Temple and Schur bounds for Fe₃Ni as a butterfly

Sites 1, 3, 4 are Fe³⁺ (s = 5/2); site 2 is Ni²⁺ (s = 1). H = Σ J Sᵢ·Sⱼ over 5 bonds (model values, cm⁻¹):
J = 10 on 1–2, 1–3, 1–4, 2–3
J = 8 on 2–4
Bound E(S), the lowest energy of total spin S, and find the ground state's spin.

Bounds are rounded outwards (lower ones down, upper ones up), and the squared elements w and the terms of Schur's sum are rounded up. Errors and differences come from the printed numbers.

With S(…) summing spins, H is H₀ = 10 S₁·S(3,4) + 10 S(1,3,4)·S₂ plus V = −2 S₂·S₄. If S(3,4) and S(1,3,4) have spins a and b, H₀ has Kambe's levels ε = −5 a(a+1) + 5 S(S+1) − 53.75. Also −2 S₂·S₄ ≥ −2×1×(5/2) = −5.

By Weyl, a sector's nth level is at least its nth ε − 5; ρ is this bound for n = 2. Its first Kambe state has ⟨H⟩ = η ≥ E, where each bond of V adds J × projection factors × the dot product of the groups it joins. V's squared elements w to other states follow from 6j symbols, and only nonzero ones are listed. Temple gives E ≥ η − Σw/(ρ − η) if η < ρ. The Schur complement gives E ≥ L if L < ρ and Σ w/(ε − 5 − L) ≤ η − L.

S = 3/2, 12 multiplets: (a, b) = (5, 5/2) at ε = −185, (4, 3/2) at −135, (4, 5/2) at −135, (3, 1/2) at −95, …
  η = −185 − 2×(6/7)×(−7/2) = −179, and ρ = −140.
  To (4, 3/2) at −135: w = 2²×11/12 < 3.6667
  To (4, 5/2) at −135: w = 2²×11/36 < 1.2223
  Temple: E ≥ −179 − 4.889/39 ≥ −179.126.
  Schur: L = −179.125 works, as 3.6667/39.125 + 1.2223/39.125 ≤ 0.09372 + 0.03125 = 0.12497 ≤ 0.125.

S = 5/2, 15 multiplets: (a, b) = (5, 5/2) at ε = −160, (5, 7/2) at −160, (4, 3/2) at −110, (4, 5/2) at −110, …
  η = −160 − 2×(6/7)×(−1) = −1108/7, between −158.2858 and −158.2857. The lowest ε is degenerate, so Weyl's E ≥ −165 stands.

Diagonalization certifies −179.108711 ≤ E(3/2) ≤ −179.108710. Errors from that upper end, relative to η − E ≈ −179 + 179.10871 = 0.10871, with Schur and Ritz keeping the lowest Kambe states exactly:
  Weyl: ≥ −190 (10019%)
  Temple: ≥ −179.126 (16%)
  1 state: ≥ −179.125 (15%), ≤ −179 (100%)
  3 states: ≥ −179.108719 (<0.01%), ≤ −179.10838 (0.30%)
  6 states: ≥ −179.108711 (<0.01%), ≤ −179.108710 (<0.01%)

For other spins Weyl gives E(1/2) ≥ −155 from (4, 3/2), E(7/2) ≥ −130 from (5, 5/2), E(9/2) ≥ −85 from (5, 7/2), and no less for the rest. So S = 3/2 is lowest, by between −165 + 179.10871 = 14.10871 and −158.2857 + 179.108711 = 20.823011 cm⁻¹.